Building a superpotential for the hyperbolic screened Coulomb potential, one function at a time

In the continuum in three dimensions, H = −½∇² + V(r) in atomic units, with V(r) = −1/sinh(r). Bound the lowest level E with ℓ = 0 by factorizing H. Errors are relative to the binding energy.

Bounds are rounded outwards (lower ones down, upper ones up). Errors come from the printed numbers, unless stated otherwise.

For ℓ = 0 and any φ(r), let A = d/dr − 1/r + φ. On reduced radial functions H = ½A†A + L, where L = V + ½(φ′ + 2φ/r − φ²), so E ≥ inf L (Barta), as A†A ≥ 0. If the solution of Au = 0 has a finite norm and energy, it gives the upper bound ⟨L⟩. Maximizing inf L is a convex problem. Of 27 candidate terms, each step adds the one that does best and can be rounded and proved in interval arithmetic, with near ties going to the shorter formula. A few of the others, picked by rank, are compared with it, using unrounded and uncertified optima. The tables give each step's bounds, L at a few radii, and the time to round and prove the lower bound. Errors are measured from the middle of the node count's interval.

1. Alone, 1/(5 + r) leaves an error of 36%. Using e^(−0.2r) instead would make it 1.1 times as large, and using a constant instead would make it 1.4 times as large. With φ = 6.4/(5 + r), L = 6.4/(r(5 + r)) − 23.68/(5 + r)² − 1/sinh(r) ≥ −0.451, tightest at r ≈ 0.83. Here u = r (5 + r)^(−6.4).
2. Adding r/√(4 + r²) removes 98% of the error. That gain would be about as large with e^(−0.5r), 76% with 1/(2 + r) and under 1% with 1/r. With φ = 5.1/(5 + r) + 0.518r/√(4 + r²), L = 0.777/√(4 + r²) + 5.1/(r(5 + r)) − 0.134162r²/(4 + r²) − 2.6418r/((5 + r)√(4 + r²)) − 15.555/(5 + r)² − 0.259r²/(4 + r²)^(3/2) − 1/sinh(r) ≥ −0.334, tightest at r ≈ 0.55 and 1.9. Here u = r (5 + r)^(−5.1) exp(−0.518√(4 + r²)).
3. Adding e^(−0.5r) removes 82% of the error. That gain would be 98% as large with r e^(−2r), 55% with 1/(0.5 + r) and under 1% with 1/r. With φ = 9.1/(5 + r) + 0.1334r/√(4 + r²) − 0.82e^(−0.5r), φ′ = −9.1/(5 + r)² + 0.5336/(4 + r²)^(3/2) + 0.41e^(−0.5r) and L ≥ −0.33231, tightest at r ≈ 0.72 and 2.6.
4. Adding r/√(0.25 + r²) removes 40% of the error. That gain would be 94% as large with e^(−2r). With φ = 8.1/(5 + r) + 0.223r/√(4 + r²) − 0.6198e^(−0.5r) + 0.00594r/√(0.25 + r²), φ′ = −8.1/(5 + r)² + 0.892/(4 + r²)^(3/2) + 0.3099e^(−0.5r) + 0.01188/(1 + 4r²)^(3/2) and L ≥ −0.33216, tightest at r ≈ 1.5.
5. Adding a constant removes 36% of the error. That gain would be 77% as large with e^(−0.2r). With φ = 5.7/(5 + r) + 0.38r/√(4 + r²) − 0.2085e^(−0.5r) + 0.0189r/√(0.25 + r²) + 0.069, φ′ = −5.7/(5 + r)² + 1.52/(4 + r²)^(3/2) + 0.10425e^(−0.5r) + 0.0378/(1 + 4r²)^(3/2) and L ≥ −0.33208, tightest at r ≈ 0.67, 1.7 and 3.1.

A validated node count gives −0.331935237 < E < −0.331935236.
step | lower | error | upper | error | L(0.2) | L(0.62) | L(1.2) | L(2.2) | L(4) | time
1 | −0.451 | 36% | −0.317 | 4.5% | 0.311 | −0.427 | −0.418 | −0.277 | −0.151 | 10 ms
2 | −0.334 | 0.62% | −0.3319291 | 0.0018% | −0.3048 | −0.3336 | −0.3327 | −0.3338 | −0.3295 | 30 ms
3 | −0.33231 | 0.11% | −0.3319268 | 0.0025% | −0.33174 | −0.33229 | −0.33211 | −0.33211 | −0.32687 | 80 ms
4 | −0.33216 | 0.068% | −0.3319288 | 0.0019% | −0.33186 | −0.33215 | −0.33215 | −0.33214 | −0.32701 | 0.1 s
5 | −0.33208 | 0.044% | −0.33193463 | 0.00018% | −0.33126 | −0.33205 | −0.33197 | −0.33201 | −0.33134 | 0.2 s

Refitting without one term multiplies the final unrounded error by 72 (1/(5 + r)), 3.5 (r/√(4 + r²)), 1.4 (e^(−0.5r)), 2.1 (r/√(0.25 + r²)) and 1.6 (a constant). At step 5 the dual optimum (uncertified), the lowest-energy distribution that these terms can't rule out, puts probabilities 0.0117, 0.4350, 0.4489 and 0.1044 at r ≈ 0.0980, 0.656, 1.73 and 3.09. Its ⟨r⟩ ≈ 1.39 and ⟨V⟩ ≈ −0.911 compare with the true 1.39 and −0.911.